²⁴Na in the p1/2–s1/2–d5/2 shell model with a Gaussian force

²⁴Na is modelled as five protons and seven neutrons outside an inert ¹²C core, in the finite basis of the orbits 0p1/2, 1s1/2 and 0d5/2 at ε = 0, 3.1 and 3.9 MeV. They interact only through the force v exp(−r₁₂²/b²), for oscillator orbitals of length b, with v = −36, −24, 0 and 0 MeV in triplet-even, singlet-even, triplet-odd and singlet-odd states. Bound the ground-state energy E, the lowest of 3,780 levels.

Bounds are rounded outwards (lower ones down, upper ones up). Gaps come from the printed numbers.

Diagonal elements of the interaction V, in MeV:
p1/2–p1/2, J = 0, 1: −1.37, −3.08
p1/2–s1/2, J = 0, 1: −3.46, −2.31 (T = 0) and 0, −0.77 (T = 1)
p1/2–d5/2, J = 2, 3: −3.03, −2.57 (T = 0) and −0.07, −1.20 (T = 1)
s1/2–s1/2, J = 0, 1: −1.95, −2.93
s1/2–d5/2, J = 2, 3: −1.11, −2.78 (T = 0) and −1.11, 0 (T = 1)
d5/2–d5/2, J = 0…5: −1.98, −1.74, −0.71, −1.44, −0.38, −2.82
Between J = 0 pairs in p1/2, s1/2, d5/2, V ≈ [−1.37, −0.31, −1.28; −0.31, −1.95, −0.64; −1.28, −0.64, −1.98].

Average over all determinants of protons (p1/2)² (s1/2)² (d5/2)¹, neutrons (p1/2)² (s1/2)² (d5/2)³. Pair counts times means of the unrounded V, isospin 0 then 1, are 3·(−3.0792) + 3·(−1.3685) for p1/2–p1/2, 4·(−2.5981) + 12·(−0.5774) for p1/2–s1/2, 4·(−2.7585) + 12·(−0.7270) for p1/2–d5/2, 3·(−2.9295) + 3·(−1.9530) for s1/2–s1/2, 4·(−2.0849) + 12·(−0.4633) for s1/2–d5/2 and 1.75·(−2.2068) + 4.25·(−0.5953) for d5/2–d5/2. With Σε = 28, this centroid gives E ≤ −57.36.

H is the sum over 66 pairs of V + (ε₁ + ε₂)/11, whose lowest eigenvalues, with their (J, T), are at least −3.703 (1⁺, 0), −3.183 (0⁻, 0), −2.908 (0⁺, 1), −2.674 (2⁻, 0), −2.666 (3⁺, 0) and −2.384 (1⁺, 0). So E ≥ 66·(−3.703) ≥ −244.40. By Yang's bound one pair state holds at most 12·10/(2·20) = 3 pairs, so filling the multiplets gives E ≥ 9·(−3.703) + 3·(−3.183) + 9·(−2.908) + 15·(−2.674) + 21·(−2.666) + 9·(−2.384) ≥ −186.60.

Minimizing ⟨H⟩ over two-body density matrices that obey necessary conditions gives a lower bound. Coupled to good angular momentum, the matrix has 30 entries, with ⟨T²⟩ ≥ 2. D, Q and G require ⟨O†O⟩ ≥ 0 for O = aa, a†a† and a†a, and T1 and T2 require ⟨O†O + OO†⟩ ≥ 0 for a†a†a† and a†a†a, in blocks labelled by the rank, parity and isospin of O. Where a row's optimum clearly violates a block not yet imposed, one is named. The last row gives up isospin averaging, to fix exactly Z = 5 valence protons.
conditions | blocks, largest size | E ≥ | gap | violated eigenvalue | time
D | 16, 3 | −207.81 | 4378% | G(1⁻, 0): −5.9 | 20 ms
DQ | 32, 3 | −106.99 | 1377% | G(1⁺, 0): −2.2 | 30 ms
DG | 36, 3 | −67.82 | 211% | Q(1⁺, 0): −0.11 | 30 ms
DQG | 52, 3 | −67.30 | 196% | T2(3/2⁺, 1/2): −0.23 | 40 ms
+T1 | 75, 8 | −65.17 | 132% | T2(3/2⁺, 1/2): −0.090 | 90 ms
+T2 | 102, 24 | −63.62 | 86% | – | 0.2 s
+sharp Z | 110, 48 | −62.94 | 66% | – | 1 s
From above, Hartree–Fock (0.1 s) gives −59.75 and diagonalization in the better parity sector (1,880 states, 0.2 s) gives −60.72. So −62.94 ≤ E ≤ −60.72 MeV, with the lower bound from the +sharp Z row, whose own certificate isn't printed. Gaps to that upper bound are shares of 3.36 MeV, the trial state's gain below the centroid.

In the trial state, the DQG certificate's squares make up its gap of 6.58 MeV (G 73%, Q 20%, D 7%). Of its 20 G blocks, these matter most. Listed, from unrounded values, are the lowest eigenvalue at the DQ optimum, the MeV lost if the block is dropped, its squares' value in the trial state, and the main transitions in its leading square.
block | eigenvalue | loss | value | transitions
(1⁺, 0) | −2.18 | 2.0 | 0.98 | 71% p1/2→p1/2, 20% d5/2→d5/2, 9% s1/2→s1/2
(1⁺, 1) | −0.60 | 2.0 | 1.39 | 35% p1/2→p1/2, 33% s1/2→s1/2, 32% d5/2→d5/2
(3⁺, 0) | −1.86 | 1.6 | 0.76 | 47% d5/2→d5/2, 41% d5/2→s1/2, 12% s1/2→d5/2
(3⁺, 1) | −0.66 | 0.43 | 1.24 | 42% d5/2→s1/2, 38% d5/2→d5/2, 20% s1/2→d5/2
(3⁻, 0) | −1.13 | 0.35 | 0.21 | 93% d5/2→p1/2, 7% p1/2→d5/2
(0⁻, 1) | −0.15 | 0.055 | 0.06 | 93% s1/2→p1/2, 7% p1/2→s1/2
(2⁻, 1) | −0.21 | 0.011 | 0.12 | 97% d5/2→p1/2
(1⁻, 0) | −0.96 | 0.0061 | 0.01 | 94% s1/2→p1/2, 6% p1/2→s1/2

The orbits' occupations (uncertified), and the number of pairs in the fullest J = 0 isotriplet, with I the total spin:
optimum | p1/2 | s1/2 | d5/2 | pairs | ⟨I²⟩
DQ | 3.49 | 2.04 | 6.46 | 19.41 | −193.8
DQG | 3.89 | 2.61 | 5.50 | 3.38 | 0.0
+T1 | 3.85 | 3.52 | 4.63 | 3.37 | 0.0
+T2 | 3.91 | 3.49 | 4.60 | 3.06 | 0.8
Hartree–Fock | 4.00 | 3.67 | 4.33 | 3.00 | 26.2
diagonalization | 3.96 | 3.64 | 4.40 | 2.97 | 20.0

With ⟨H⟩ ≤ −60.72 added, the last rung proves that the lowest state has, on average, 3.37 to 4.00 nucleons in p1/2, 1.26 to 3.98 in s1/2 and 4.05 to 6.80 in d5/2.